Josephson array at offset charge 1/2 on the chain: moment bootstrap

On the infinite chain, each site has a phase θ and an integer charge n = −i∂/∂θ. A site has 2 neighbours. With ν = n − 1/2 and θ_ij = θ_i − θ_j,
H = ½ Σ ν_i² − 0.1 Σ_⟨ij⟩ cos θ_ij.
Bound the ground-state energy per site, e.

Bounds and proved ranges are rounded outwards (lower ends down, upper ends up). Gaps come from the rounded bounds.

A first lower bound is an uncertainty relation. Let C + iS = 0.1 Σ_j exp i(θ − θ_j) around a site, so that C² + S² ≤ 0.04. For A = ν − i(0.9)S, A†A ≥ 0 reads ν² ≥ 0.9C − 0.81S². A site's energy is at least ½ν² − ½C ≥ 0.405C² − 0.05C − 0.0162, so e ≥ −0.018. Using instead ν² ≥ 1/4 and C ≤ 0.2 gives 0.025.

Trial states give the upper bounds 0.0974 from a mean-field product with ⟨n⟩ = 0.50 and |⟨exp iθ⟩| = 0.55; 0.0924 from a product of clusters of 4 sites; 0.0914, 0.0903, 0.0900 and 0.0900 from matrix-product states of bond dimension 2, 4, 8 and 12.

The bootstrap works with the moments of a large periodic lattice's ground state, which stays a ground state when averaged over the space group, complex conjugation, the global phase and (θ, ν) → (−θ, −ν). Let 1 be a neighbour of site 0, with a prime for another such neighbour, and average over the choices. Products are Weyl-ordered. Then
e = ½⟨ν²⟩ − 0.1⟨cos(θ₀ − θ₁)⟩.
Minimizing this under constraints that the ground state obeys gives a lower bound. For any operators O, the matrix ⟨O†O′⟩ is positive (positivity), and ⟨[H, O]⟩ = 0 (stationarity). As no O can lower the energy, the matrix G(O, O′) = ½⟨O†[H, O′] + O′†[H, O]⟩ is positive too (stability). For example,
⟨[H, ν₀ exp i(θ₀ − θ₁)]⟩ = −0.05 − 0.05⟨cos(θ₁ − θ₁′)⟩ − ⟨ν₀ν₁ cos(θ₀ − θ₁)⟩ + ⟨ν₀² cos(θ₀ − θ₁)⟩ + 0.05⟨cos(2θ₀ − 2θ₁)⟩ + 0.05⟨cos(2θ₀ − θ₁ − θ₁′)⟩ = 0
G(ν, ν) = 0.1⟨cos(θ₀ − θ₁)⟩
G(exp(iθ), exp(iθ)) = 1/2
G(ν exp(iθ), ν exp(iθ)) = 1/8 + (3/2)⟨ν²⟩ + 0.1⟨cos(θ₀ − θ₁)⟩
G(exp(iθ), ν exp(iθ)) = 1/4 + ⟨ν²⟩

The first rung is positivity for the operators 1, ν₀, and ν_j and exp ±iθ_0j for the 2 neighbours j of site 0. Later rungs add stationarity and stability, which grow with the moments in use, and these groups of operators (not counting any that the first rung has):
phases (15 operators): exp iθ within seven steps
far (24 operators): ν and exp iθ_ij on bonds with an end within four steps
two-step (6 operators): exp iθ_ik for two-step paths ijk that contain site 0
doubles (18 operators): exp 2iθ_ij on bonds with an end within two steps, and exp ±i(θ_ji + θ_jk) for paths ijk that contain site 0
kicks (38 operators): exp iθ_i times 1, ν_i, ν_j or exp iθ_ij on the same bonds
currents (24 operators): ν_i exp ±iθ_ij there
integers: ⟨O†N(N − 1)O′⟩ is positive for phase factors O, as N = n₀ or n₀ + n_j is a whole number
Each dual certificate is checked in interval arithmetic. Its residual is controlled by a priori bounds from ⟨ν²⟩ ≤ 0.46, which holds because e is at most the energy of n = 0.

Each row keeps the earlier constraints. Where there was a choice, the first column shows the gap that each candidate would leave, and the best was taken. Gaps to 0.0900 are relative to the best trial state's gain over the state n = 0, which is 1/8 − 0.0900 = 0.0350.
gap if added | added | moments | largest matrix | e ≥ | gap | seconds (other candidates excluded)
– | first rung | 7 | 8 | −0.0140 | 297% | 0.009
phases 297%, far 291%, two-step 288%, doubles 279%, kicks 273%, currents 274%, integers 87%, stationarity 297%, stability 297% | integers | 21 | 8 | 0.0595 | 87% | 0.01
phases 87%, far 77%, two-step 79%, doubles 67%, kicks 23%, currents 31%, stationarity 85%, stability 87% | kicks | 100 | 38 | 0.0818 | 23% | 0.04
phases 23%, far 23%, two-step 23%, doubles 23%, currents 19%, stationarity 21%, stability 19% | currents | 129 | 38 | 0.0834 | 19% | 0.04
phases 18%, far 19%, two-step 19%, doubles 18%, stationarity 19%, stability 19% | phases | 145 | 46 | 0.0836 | 18% | 0.05
far 18%, two-step 18%, doubles 18%, stationarity 18%, stability 18% | stability | 327 | 46 | 0.0837 | 18% | 0.2
far 18%, two-step 17%, doubles 18%, stationarity 17% | two-step | 389 | 46 | 0.0840 | 17% | 0.4
far 17%, doubles 17%, stationarity 17% | stationarity | 389 | 46 | 0.0842 | 17% | 0.3
far 16%, doubles 16% | doubles | 529 | 56 | 0.0843 | 16% | 0.4
– | far | 668 | 80 | 0.0850 | 14% | 0.8
The last rung has 63 stationarity equations. Its gap is 272% without integers, 17% without currents, 16% without stability, 16% without doubles, 16% without far, 15% without two-step, 15% without kicks, 15% without stationarity and still 14% without phases.

Some optimal moments of the first and last rungs follow. They are uncertified, and quantities at an optimum use their unrounded values. Extremizing a moment on the last rung, with the energy held below the best trial state's, proves a range for it. A dash marks a first-rung moment that isn't in e.
moment | first rung | last rung | proved range
⟨ν²⟩ | 0.024 | 0.255 | 0.252 to 0.268
⟨cos(θ₀ − θ₁)⟩ | 0.261 | 0.423 | 0.360 to 0.440
⟨ν₀ν₁⟩ | – | −0.09 | −0.16 to 0.01
⟨cos(2θ₀ − 2θ₁)⟩ | – | −0.003 | −0.024 to 0.054
At the last optimum, G(exp(iθ), ν exp(iθ))² ≤ G(exp(iθ), exp(iθ)) G(ν exp(iθ), ν exp(iθ)) reads 0.505² ≤ 0.500 × 0.549. In all, 0.0850 ≤ e ≤ 0.0900.

With integers, kicks, currents, phases and stability added, at other Josephson couplings:
factor | e ≥ | trial state's e | ⟨ν²⟩
1/4 | 0.1152 | 0.1169 | 0.2499 to 0.2549
1/2 | 0.1050 | 0.1083 | 0.249 to 0.262
2 | 0.037 | 0.049 | 0.250 to 0.314
4 | −0.069 | −0.047 | 0.25 to 0.40